Exactly solvable pieces for the spin-1 Heisenberg model on the square-kagome lattice with centred squares, J = (1, 1, 1)

Spins 1 sit on the infinite square-kagome lattice with centred squares. Its 2D cell has seven sites (A1 to A4, B1, B2, C), and B1(0,−1) is B1 shifted by (0,−1) cells. Each cell's 16 bonds form three symmetry classes:
class 1, J₁ = 1: A1–B1, A1–B2, A2–B1(0,−1), A2–B2(1,0), A3–B1(0,−1), A3–B2, A4–B1, A4–B2(1,0) (making a connected net)
class 2, J₂ = 1: A1–A3, A1–A4, A2–A3, A2–A4 (making squares)
class 3, J₃ = 1: A1–C, A2–C, A3–C, A4–C (spokes, making four-arm stars)
H = Σ J Sᵢ·Sⱼ counts each bond once, with ħ = 1. Bound the ground-state energy per site, e.

Decimal bounds are rounded outwards (lower ones down, upper ones up). Gaps and percentages come from the printed numbers.

Let cₖ be the mean of ⟨S·S⟩ over class k. The classes have 8/7, 4/7 and 4/7 bonds per site, so e = (8/7)c₁ + (4/7)c₂ + (4/7)c₃. An operator inequality on a small piece, averaged over its symmetry copies, constrains c₁, c₂ and c₃ in any state. Minimizing e under such constraints gives a lower bound. A piece's sites are numbered as listed, and a sum of spins shares its letter with its quantum number.

Single bonds allow −2 ≤ c₁, c₂, c₃ ≤ 1, so e ≥ −32/7, with the optimum c = (−2, −2, −2).

Stars.
(a) On the four-arm star {B1, A1, A4, A2(0,1), A3(0,1)}, K = S₂+S₃+S₄+S₅ and T = S₁+K give S₁·K = (1/2)T(T+1) − (1/2)K(K+1) − 1, with minimum −5 at (K, T) = (4, 3) (next −4 at (3, 2), then −3 at (2, 1)). Its four bonds of class 1 give 4c₁ ≥ −5, which the last optimum's −8 violates.
(b) The four-arm star {C, A1, A2, A3, A4} has the levels of (a). Its four bonds of class 3 give 4c₃ ≥ −5, which the last optimum's −8 violates.
(c) On the five-arm star {A1, A3, A4, B1, B2, C}, K = S₂+…+S₆ and T = S₁+K give S₁·K = (1/2)T(T+1) − (1/2)K(K+1) − 1, with minimum −6 at (K, T) = (5, 4) (next −5 at (4, 3), then −4 at (3, 2)). Its bonds 1–4, 1–5 (class 1), 1–2, 1–3 (class 2) and 1–6 (class 3) give 2c₁ + 2c₂ + c₃ ≥ −6, which the last optimum's −10 violates.
By (a), (b) and (c), e = (1/7)(4c₁) + (1/14)(4c₃) + (2/7)(2c₁ + 2c₂ + c₃) ≥ −5/7 − 5/14 − 12/7 = −39/14, now at c = (−5/4, −9/8, −5/4).

Simplices.
(d) On the triangle {A1, A3, B2}, T = S₁+S₂+S₃ gives S₁·S₂ + S₁·S₃ + S₂·S₃ = (1/2)T(T+1) − 3, with minimum −3 at T = 0 (next −2 at 1, then 0 at 2). Its bonds 1–3, 2–3 (class 1) and 1–2 (class 2) give 2c₁ + c₂ ≥ −3, which the last optimum's −29/8 violates.
By (b) and (d), e = (1/7)(4c₃) + (4/7)(2c₁ + c₂) ≥ −5/7 − 12/7 = −17/7, now at c = (−5/4, −1/2, −5/4).

Complete multipartite pieces gain nothing, as c = (−5/4, −1/2, −5/4) still satisfies all 4 inequalities kept for these pieces, which aren't listed here.

Pieces with weighted inner bonds.
(e) On the bow tie {B1, A1, A4, A2(0,1), A3(0,1)}, K = S₂+S₃, L = S₄+S₅, M = K+L and T = S₁+M give 2S₁·M + S₄·S₅ + S₂·S₃ = T(T+1) − M(M+1) + (1/2)L(L+1) + (1/2)K(K+1) − 6, with minimum −8 at (K, L, M, T) = (1, 1, 2, 1), (1, 2, 3, 2) and (2, 2, 4, 3) (next −7 at (0, 1, 1, 0) and (0, 2, 2, 1)), up to swapping like groups of sites. Its bonds 1–2, 1–3, 1–4, 1–5 (class 1) and 2–3, 4–5 (class 2), counted with their weights, give 8c₁ + 2c₂ ≥ −8, which the last optimum's −11 violates.
(f) On the square pyramid {C, A1, A2, A3, A4}, K = S₂+S₃, L = S₄+S₅, M = K+L and T = S₁+M give 2S₁·M + K·L = T(T+1) − (1/2)M(M+1) − (1/2)L(L+1) − (1/2)K(K+1) − 2, with minimum −9 at (K, L, M, T) = (2, 2, 1, 0) and (2, 2, 2, 1) (next −8 at (2, 2, 3, 2)). Its bonds 2–4, 2–5, 3–4, 3–5 (class 2) and 1–2, 1–3, 1–4, 1–5 (class 3), counted with their weights, give 4c₂ + 8c₃ ≥ −9, which the last optimum's −12 violates.
By (e) and (f), e = (1/7)(8c₁ + 2c₂) + (1/14)(4c₂ + 8c₃) ≥ −8/7 − 9/14 = −25/14, now at c = (−13/16, −3/4, −3/4).

Trial states give upper bounds.
Point the spins in a plane, with A1 at 0°, A2 at 0°, A3 at 90°, A4 at 90°, B1 at 225°, B2 at 225°, C at 225° in every cell. Then c₁ = cos 135°, c₂ = cos 90° and c₃ = cos 135°, so e ≤ −1.2121.
Put B1, B2 and C down and A1, A2, A3 and A4 up in every cell. Then 8 of 8, 0 of 4 and 4 of 4 bonds are antiparallel, so c = (−1, 1, −1) and e ≤ −8/7 < −1.1428.
On each antiparallel bond, with i up and j down, now apply exp(−2iθ SˣᵢSʸⱼ), and write s = sin θ, u = cos θ. These gates commute, and a partner of spin S shortens a site's mean spin by u^(2S). Summing 2S over a site's partners gives m = 6 (A1, A2, A3, A4) and 8 (B1, B2, C). With g = uᵐ⁻¹, a gated bond's ⟨S·S⟩ is multiplied by gᵢgⱼ + s(gᵢ + gⱼ), and any other's by u^(2S) for each partner that its ends don't share:
  c₁ = −u¹² − su⁵ − su⁷
  c₂ = u⁴
  c₃ = −u¹² − su⁵ − su⁷
At s = 0.17, c ≈ (−1.15005, 0.94304, −1.15005) and e ≤ −1.4326.
Or isolate the braced square {A1, A3, B2, C}, the bond {A2, B1(0,−1)}, the two-arm star {A4, B1, B2(1,0)} and the square pyramid {C(0,1), A1(0,1), A2(0,1), A3(0,1), A4(0,1)}, repeated by (1,1) and (1,−1). Rotation-averaged ground states make all other bonds vanish. On {A1, A3, B2, C}, K = S₃+S₄ and T = S₁+S₂+K give S₁·S₂ + S₁·K + S₂·K = (1/2)T(T+1) − (1/2)K(K+1) − 2, with minimum −5 at (K, T) = (2, 0). On {A4, B1, B2(1,0)}, K = S₂+S₃ and T = S₁+K give S₁·K = (1/2)T(T+1) − (1/2)K(K+1) − 1, with minimum −3 at (K, T) = (2, 1). On {C(0,1), A1(0,1), A2(0,1), A3(0,1), A4(0,1)}, K = S₂+S₃, L = S₄+S₅ and T = S₁+K+L give S₁·K + S₁·L + K·L = (1/2)T(T+1) − (1/2)L(L+1) − (1/2)K(K+1) − 1, with minimum −7 at (K, L, T) = (2, 2, 0). So e ≤ (−5 − 2 − 3 − 7)/14 = −17/14 < −1.2142.

Each row keeps the pieces above it, except in the last column. Gaps run from the exact fractions above to the −1.4326 of the gated state, relative to its magnitude.
pieces added | inequalities kept for these pieces (the strongest for each left side) | e ≥ | gap | e ≥ from these and single bonds
single bonds | 6 | −4.5715 | 219% | −4.5715
stars | 14 | −2.7858 | 94% | −2.7858
simplices | 2 | −2.4286 | 70% | −2.8572
complete multipartite pieces | 4 | −2.4286 | 70% | −3.7143
pieces with weighted inner bonds | 88 | −1.7858 | 25% | −1.7858
The last column also rests on:
  4c₂ ≥ −6, from equal weights on the square {A1, A2, A3, A4} (opposite corners first)
  2c₁ + 2c₃ ≥ −6, from equal weights on the square {A1, A3, B2, C} (opposite corners first)
  for simplices, e = (4/7)c₃ + (4/7)(2c₁ + c₂) ≥ −8/7 − 12/7 = −20/7
  for complete multipartite pieces, e = (4/7)c₁ + (1/7)(4c₂) + (2/7)(2c₁ + 2c₃) ≥ −8/7 − 6/7 − 12/7 = −26/7
Of the inequalities kept in all rows together, 100 aren't printed above, as no bound in the table needs them.

So −1.7858 ≤ e ≤ −1.4326. The gated state leaves slack 0.6857 in (e) and 3.5718 in (f). Multiplied by 1/7 and 1/14, that is 28% and 72% of the gap of 0.3532. With e ≤ −1.4326, single bonds and the lettered inequalities force −1.250 ≤ c₁ ≤ −0.191; −1.250 ≤ c₃ ≤ 0.493.

Varying J₃ alone also uses:
  6c₁ + 4c₂ ≥ −8, from weights 2 (1–2, 1–3, 1–4, 1–5) and 1 (2–3, 4–5) on the bow tie {A1, A3, B2, A4, B1}
  2c₂ + 8c₃ ≥ −8, from weights 2 (1–2, 1–3, 1–4, 1–5) and 1 (2–3, 4–5) on the bow tie {C, A1, A4, A2, A3}
  4c₂ + 12c₃ ≥ −12, from weights 3 (1–2, 1–3, 1–4, 1–5) and 1 (2–4, 2–5, 3–4, 3–5) on the square pyramid {C, A1, A2, A3, A4}
The bound is then a broken line:
J₃ | optimal c | e ≥
0 to 1 | (−4/5, −4/5, −29/40) | −48/35 − (29/70)J₃
1 to 3/2 | (−13/16, −3/4, −3/4) | −19/14 − (3/7)J₃
3/2 to 2 | (−1, 0, −1) | −8/7 − (4/7)J₃